Barta bounds for the 6fδ level of SH¹⁶⁺ at R = 1.2

An electron in ℝ³ has H = −½Δ − 16/r_A − 1/r_B in atomic units, with A and B fixed 1.2 apart. With ξ = (r_A+r_B)/1.2 and η = (r_B−r_A)/1.2, 6fδ is ρ²e^(2iφ)f(ξ)g(η), in cylindrical ρ and φ, where f has 2 nodes and g has one node. We enclose its energy E without any integral.

Bounds are rounded outwards (lower ones down, upper ones up). Gaps come from the printed bounds.

For E = −(25/18)p², 2r_Ar_B(H−E) acts on fg as the sum of
X = −(ξ²−1)∂² − 6ξ∂ + p²(ξ²−1) − 20.4ξ and Y = −(1−η²)∂² + 6η∂ + p²(1−η²) − 18η.
X's third eigenvalue α and Y's second β grow with p and cancel at 6fδ, so α + β ≥ 0 at some p proves E ≥ −(25/18)p². Barta's inequality, applied between the nodes, keeps them within the ranges of Xf/f and Yg/g for trial functions with the right numbers of nodes. These ratios have poles unless Xf and Yg vanish at the nodes.

From below, take p = 1.688, t = (ξ−1)/(ξ+1) in [0,1), and f = (ξ+1)^(3.043) e^(−1.688ξ)h(t). Then Xf/f has the term (3.376×6.043 − 20.4)ξ ≥ 0.001168, and the rest is −19.4022 − 15.3458t − [t(1−t)²h″ + (3 − 2.666t − 7.086t²)h′]/h. Put h = (t−0.3502)(t−0.5809)exp(∫v dt) with v ≈ 0.3089 − 0.0656t, which makes Xf vanish at 0.3502 and 0.5809. That makes the rest
−6.5980 − 0.2090t + 0.4765t² − 0.3175t³ + 0.0491t⁴ − 0.0043t⁵,
whose turning and end values are −6.5980 at t = 0, −6.6260 at 0.31, −6.6018 at 0.92 and −6.6032 at 1. Adding the ξ term's 0.001168, α ≥ −6.625.
Put g = (η−0.517)exp(∫v dη) with v = ℓ + (η−0.517)(−0.145), where ℓ ≈ 2.1168 has the least degree that makes Yg vanish at 0.517. Then Yg/g = 2.8493 − 18η − 2.8493η² − (1−η²)(4.6588 − 0.6356η + 0.0210η²) + 6η(2.1918 − 0.145η) − (−8.4788 − 4.2336η + 0.29η²), the last bracket coming from differentiating the factor (η−0.517). That is
6.6693 + 0.0198η + 0.6284η² − 0.6356η³ + 0.0210η⁴,
whose turning and end values are 7.9346 at η = −1, 6.6691 at −0.02, 6.7781 at 0.70 and 6.7029 at 1. So β ≥ 6.669, α + β ≥ 0.044, and E ≥ −(25/18)(1.688)² ≥ −3.958. Here and below, coefficients are shown rounded, but each step and value uses the exact ones.

From above, take p = 1.67, and f = (ξ+1)^(3.1) e^(−1.67ξ)h(t). Then Xf/f has the term (3.34×6.1 − 20.4)ξ ≤ −0.026, and the rest is −19.654 − 15.81t − [t(1−t)²h″ + (3 − 2.48t − 7.2t²)h′]/h. Put h = (t−0.358)(t−0.587)exp(∫v dt) with v ≈ 0.3769 − 0.1128t, which makes Xf vanish at 0.358 and 0.587. That makes the rest
−7.2941 + 0.2685t + 0.3803t² − 0.5732t³ + 0.1105t⁴ − 0.0127t⁵,
whose turning and end values are −7.2941 at t = 0, −7.0881 at 0.78 and −7.1207 at 1. Adding the ξ term's −0.026, α ≤ −7.114.
Put g = (η−0.52)exp(∫v dη) with v = ℓ + (η−0.52)(−0.26), where ℓ ≈ 2.1382 has the least degree that makes Yg vanish at 0.52. Then Yg/g = 2.7889 − 18η − 2.7889η² − (1−η²)(4.9082 − 1.1821η + 0.0676η²) + 6η(2.2734 − 0.26η) − (−8.7437 − 4.2763η + 0.52η²)
= 6.6244 + 1.0986η − 0.0283η² − 1.1821η³ + 0.0676η⁴,
whose turning and end values are 6.7472 at η = −1, 6.2145 at −0.55, 7.0298 at 0.56 and 6.5801 at 1. So β ≤ 7.030, α + β ≤ −0.084, and E ≤ −(25/18)(1.67)² ≤ −3.873.

At p = 1.688, α's floor −6.625 becomes −8.34 with the node 0.3502 at 0.3402, −16.01 with the node 0.3502 at 0.3602, −26.40 with the node 0.5809 at 0.5709 and −9.40 with the node 0.5809 at 0.5909. At p = 1.688, β's floor 6.669 becomes 3.54 with the node 0.517 at 0.467, 4.49 with the node 0.517 at 0.567 and 6.38 without the coefficient −0.145. Without (ξ+1)^(3.043), Xf/f would fall like −10.272ξ and give no bound.

Tuning p, the nodes and the polynomials in the two exponents, of the listed degrees in t and η, gives these bounds on E. It starts from a fit to the finite-difference results below. The slack is how far the floors lie under α and β at the true p.
degrees | lower | upper | gap/(−E) | slack under α, β | time
2, 1 | −3.99 | −3.72 | 6.8% | 0.006, 0.3 | 0.1 s
2, 2 | −3.951 | −3.909 | 1.1% | 0.006, 0.06 | 0.2 s
3, 3 | −3.9438 | −3.9372 | 0.17% | 0.0001, 0.009 | 0.1 s
3, 4 | −3.9430 | −3.9419 | 0.028% | 0.0001, 0.002 | 0.2 s
4, 5 | −3.94270 | −3.94248 | 0.0056% | 1×10⁻⁵, 0.0003 | 0.1 s
5, 7 | −3.9426580 | −3.9426504 | 0.00019% | <10⁻⁶, 2×10⁻⁵ | 0.2 s

Finite differences, uncertified, give E ≈ −3.94266 and α = −β ≈ −6.725, with f vanishing at t ≈ 0.351 and 0.582 and g vanishing at η ≈ 0.516.